Heat-bath dynamics of the paths of a 4-state Markov chain

A doubly infinite sequence of the letters a, b, c, d is a stationary Markov chain, whose transition matrix is [[2,1,1,1], [2,2,1,0], [2,1,1,1], [1,1,3,0]]/5. At rate 1 each site is redrawn given all the others. Bound the generator's gap Δ in equilibrium.

All bounds are rounded outwards (lower ones down, upper ones up). The percentage width comes from the printed bounds, as does the percentage after “at least”, which is rounded down.

Minus the generator is H = Σhᵢ, with projectors hᵢ = 1 − (conditional average over site i). In each context, with a dot for that site, the odds of a:b:c:d are
4:2:2:1 in a·a c·a
2:2:1:1 in a·b c·b
2:1:1:3 in a·c c·c
2:0:1:0 in a·d b·d c·d
2:2:1:0 in b·a b·c
2:4:1:0 in b·b
1:1:3:0 in d·a d·c
1:2:3:0 in d·b
1:0:3:0 in d·d
The moves connect all fillings of 2 or more sites, so only constants are invariant.

Path coupling gives Δ ≥ κ if a one-site difference between two copies always heals faster, by κ, than it spreads. The same update rule extends to forbidden configurations, so the copies may pass through those. The difference heals at rate 1, and spreads at the total variation by which it shifts a neighbour's law. When the site beyond is a, b, c, d, that is:
difference | left | right | worst total
a/b | 1/6, 6/35, 1/6, 2/15 | 8/45, 5/21, 3/7, 0 | 3/5
a/c | 20/63, 0, 20/63, 0 | 0, 0, 0, 0 | 20/63
a/d | 1/3, 2/5, 1/3, 1/5 | 17/45, 1/3, 18/35, 5/12 | 32/35
b/c | 11/42, 6/35, 11/42, 2/15 | 8/45, 5/21, 3/7, 0 | 29/42
b/d | 1/2, 4/7, 1/2, 1/3 | 2/5, 5/14, 2/5, 5/12 | 83/84
c/d | 4/7, 2/5, 4/7, 1/5 | 17/45, 1/3, 18/35, 5/12 | 38/35
So κ = 1 − 38/35 = −3/35, which fails.

H² is H plus anticommutators, and only nearby ones can be negative. They obey {hᵢ,hⱼ} ≥ −c(hᵢ + hⱼ), with c the largest canonical correlation below 1 between the two sites, given the rest. The leading cases, one for each nonzero value:
context | joint weights | c²
a··a | [[8,4,4,2], [4,4,2,0], [4,2,2,1], [2,2,6,0]] | (21x − 1)(54x − 7) = 0, x = 7/54
a··b | [[4,4,2,2], [2,4,1,0], [2,2,1,1], [1,2,3,0]] | 15876x² − 3012x + 125 = 0, x = 0.1284
a··c | [[4,2,2,6], [2,2,1,0], [2,1,1,3], [1,1,3,0]] | 441x² − 139x + 8 = 0, x = 0.2394
a··d | [[4,0,2,0], [2,0,1,0], [2,0,1,0], [1,0,3,0]] | 25/189
b··a | [[8,4,4,2], [8,8,4,0], [4,2,2,1], [0,0,0,0]] | 0.07492
b··b | [[4,4,2,2], [4,8,2,0], [2,2,1,1], [0,0,0,0]] | 79/735
b··c | [[4,2,2,6], [4,4,2,0], [2,1,1,3], [0,0,0,0]] | 0.2155
d··a | [[4,2,2,1], [4,4,2,0], [12,6,6,3], [0,0,0,0]] | 31/675
d··b | [[2,2,1,1], [2,4,1,0], [6,6,3,3], [0,0,0,0]] | 41/630
d··c | [[2,1,1,3], [2,2,1,0], [6,3,3,9], [0,0,0,0]] | 3/25
So c ≤ 0.49: H² ≥ (1 − 2c)H gives Δ ≥ 0.02.

The transfer matrix on a, b, c, d is [[2,1,1,1], [2,2,1,0], [2,1,1,1], [1,1,3,0]]/5. From (5x + 1)x(5x − 1)(x − 1) = 0 its top eigenvalue is 1, with left vector (3, 2, 2, 1) and right (1, 1, 1, 1). So P(aa) = 3/20, P(ab) = 3/40, P(ac) = 3/40, P(ad) = 3/40, P(ba) = 1/10, P(bb) = 1/10, P(bc) = 1/20, P(ca) = 1/10, P(cb) = 1/20, P(cc) = 1/20, P(cd) = 1/20, P(da) = 1/40, P(db) = 1/40, P(dc) = 3/40.

Upper bounds. A test function Σₓe^(ikx)uₓ gives Δ ≤ f/S, its Dirichlet form over its variance, per site. Below, [w] is 1 where the string w occurs and 0 elsewhere. For u = [d] at k = π, f sums probability × rate × |change|² over one direction of each move that contributes: (d→a)a 1/40 × 4/9 × 1; (d→a)b 1/40 × 1/3 × 1; (d→a)c 3/40 × 2/7 × 1; (d→b)a 1/40 × 2/9 × 1; (d→b)b 1/40 × 1/3 × 1; (d→b)c 3/40 × 1/7 × 1; (d→c)a 1/40 × 2/9 × 1; (d→c)b 1/40 × 1/6 × 1; (d→c)c 3/40 × 1/7 × 1. S is the Fourier sum of the covariances at all distances. The best few distinct bounds from each length of string, with k the best multiple of π/2 or π/3 for each u:
u | mean | covariance at distance 0, 1, … | k | S | f | Δ ≤
[b] | 1/4 | 3/16, 3/80, 3/400 | 0 | 9/32 | 1303/7875 | 0.589
[d] | 1/8 | 7/64, −1/64, 7/1600 | π | 29/192 | 433/5040 | 0.569
[b] − [d] | 1/8 | 23/64, 19/320, 23/1600 | 0 | 197/384 | 0.3006 | 0.586
[c] − [d] | 1/8 | 23/64, −29/320, 31/1600 | π | 113/192 | 0.293 | 0.498
[bb] | 1/10 | 9/100, 3/100, 3/500 | 0 | 33/200 | 253/1750 | 92/105
[dc] | 3/40 | 111/1600, −9/1600, 27/8000 | π | 141/1600 | 0.0721 | 0.819
Optimizing u on 2, 3, 4, 5 sites (10, 36, 128, 456 parameters, 0.8 s) gives Δ ≤ 0.467, 0.4554, 0.4553, 0.4552 at k = π.

Lower bounds. Let εₘ be the least nonzero level of m consecutive terms with the worst fixed boundary. Terms more than 1 apart commute, so their products are ≥ 0, and ‖h‖ ≤ 1. Squaring the block and adding its translates, as Knabe did, then gives Δ ≥ (mεₘ − 1)/(m − 1). Gosset and Mozgunov's weights j(m + 1 − j) on the terms give (25/21)(ε₄ − 1/5) at m = 4. A semidefinite program also finds a γ for which H² − γH splits into positive m-term pieces and positive distant products, so Δ ≥ γ.
m | largest matrix | εₘ ≥ | that boundary | Knabe | Gosset–Mozgunov | unknowns in the program | γ | seconds
2 | 14 | 0.5106 | a…c | 0.0212 | 0.0212 | 58 | 0.348 | 0.06
3 | 50 | 0.4906 | a…c | 0.2359 | 0.264 | 962 | 0.4524 | 0.5
4 | 178 | 0.4764 | a…c | 0.301 | 0.329 | – | not run | 0.09

So 0.4524 ≤ Δ ≤ 0.4552, a width of 0.62% of the upper bound. The level ε₄ exceeds Δ by at least 4.6%.